Testing a bound from the variance for a quartic single well

(a) A particle on the line has H = −d²/dx² + V with V = 9x⁴ + x³ − 2x (ħ²/2m = 1). E₀ is its lowest energy. The state ψ = φ = e^(−3x²/2) has mean energy η and variance σ². Let C = η − σ. Prove or refute the claim E₀ ≥ C.
(b) A particle on the line has H = −d²/dx² + V with V = 9x⁴ + x³ − 4x (ħ²/2m = 1). The state ψ = φ = e^(−2(x − 1/4)²) has mean energy η and variance σ². The rest is as in (a).

Bounds are rounded outwards (lower ones down, upper ones up), and in the proof C is rounded towards E₀. Gaps and percentages come from the rounded numbers as printed.

(a) For ψ = φ = e^(−3x²/2), (H − 2)ψ = (9x⁴ + x³ − 9x² − 2x + 1)φ. Averaging over the normalized φ², x is Gaussian with mean 0 and variance 1/6, so ⟨x⟩ = 0, ⟨x²⟩ = 1/6, ⟨x³⟩ = 0, ⟨x⁴⟩ = 1/12, ⟨x⁵⟩ = 0, ⟨x⁶⟩ = 5/72, ⟨x⁷⟩ = 0 and ⟨x⁸⟩ = 35/432. Then
  (ψ, (H − 2)ψ) = ⟨9x⁴ + x³ − 9x² − 2x + 1⟩ = 3/4 − 3/2 + 1 = 1/4
  ‖(H − 2)ψ‖² = ⟨81x⁸ + 18x⁷ − 161x⁶ − 54x⁵ + 95x⁴ + 38x³ − 14x² − 4x + 1⟩ = 105/16 − 805/72 + 95/12 − 7/3 + 1 = 283/144
so η = 2 + 1/4 = 9/4 and σ² = 283/144 − (1/4)² = 137/72. So C = 9/4 − √(137/72) = 9/4 − √274/12 < 0.88. Some point of the spectrum lies within σ of η, but it need not be the lowest.

For real W(x), integrating ‖ψ′ + Wψ‖² by parts gives H = A†A + U, with A = d/dx + W and U = V + W′ − W². As A†A ≥ 0, E₀ ≥ inf U, and a number lies under U if the difference can be written with no negative term. With W = bx + a, U = 9x⁴ + x³ − b²x² − (2ab + 2)x + b − a², and inf U is largest near a = −0.394 and b = 2.20. For W = 2x − 1/2,
  W′ = 2 and W² = 4x² − 2x + 1/4
  U = 9x⁴ + x³ − 4x² + 7/4
  U − 9/8 = 9x⁴ + x³ − 4x² + 5/8 = 9(x² + x/18 − 1/4)² + (1/4)(x + 1/2)² + 2x²/9 ≥ 0
so E₀ ≥ 9/8 > 1.12. That exceeds C, so the claim is true here. From above, E₀ ≤ η.

So 1.12 ≤ E₀ ≤ 2.25, a gap of 42% of the zero-point energy (2.66). Numerically (uncertified) E₀ ≈ 2.133. On the same scale the lower bound misses it by 38%, and the upper by 4.4%. C ≈ 0.871 lies below the numerical E₀ by 47% of that scale. The next level is near 7.93, against η ≈ 2.25.

(b) For ψ = φ = e^(−2(x − 1/4)²), (H − 2)ψ = (9x⁴ + x³ − 16x² + 4x + 1)φ. Averaging over the normalized φ², x is Gaussian with mean 1/4 and variance 1/8, so ⟨x⟩ = 1/4, ⟨x²⟩ = 3/16, ⟨x³⟩ = 7/64, ⟨x⁴⟩ = 25/256, ⟨x⁵⟩ = 81/1024, ⟨x⁶⟩ = 331/4096, ⟨x⁷⟩ = 1303/16384 and ⟨x⁸⟩ = 5937/65536. Then
  (ψ, (H − 2)ψ) = ⟨9x⁴ + x³ − 16x² + 4x + 1⟩ = 225/256 + 7/64 − 3 + 1 + 1 = −3/256
  ‖(H − 2)ψ‖² = ⟨81x⁸ + 18x⁷ − 287x⁶ + 40x⁵ + 282x⁴ − 126x³ − 16x² + 8x + 1⟩ = 480897/65536 + 11727/8192 − 94997/4096 + 405/128 + 3525/128 − 441/32 − 3 + 2 + 1 = 163753/65536
so η = 2 − 3/256 = 509/256 and σ² = 163753/65536 − (3/256)² = 5117/2048. So C = 509/256 − √(5117/2048) < 0.41.

With W = bx + a, U = 9x⁴ + x³ − b²x² − (2ab + 4)x + b − a², and inf U is largest near a = −0.762 and b = 2.41. For W = 8x/3 − 2/3,
  W′ = 8/3 and W² = 64x²/9 − 32x/9 + 4/9
  U = 9x⁴ + x³ − 64x²/9 − 4x/9 + 20/9
  U − 3/4 = 9x⁴ + x³ − 64x²/9 − 4x/9 + 53/36 = 9(x² + x/18 − 2/5)² + (11/180)(x − 4/11)² + 239/9900 ≥ 0
so E₀ ≥ 3/4 = 0.75. That exceeds C, so the claim is true here. From above, E₀ ≤ η.

So 0.75 ≤ E₀ ≤ 1.99, a gap of 39% of the zero-point energy (3.17). Numerically (uncertified) E₀ ≈ 1.834. On the same scale the lower bound misses it by 34%, and the upper by 4.9%. C ≈ 0.408 lies below the numerical E₀ by 45% of that scale. The next level is near 7.93, against η ≈ 1.99.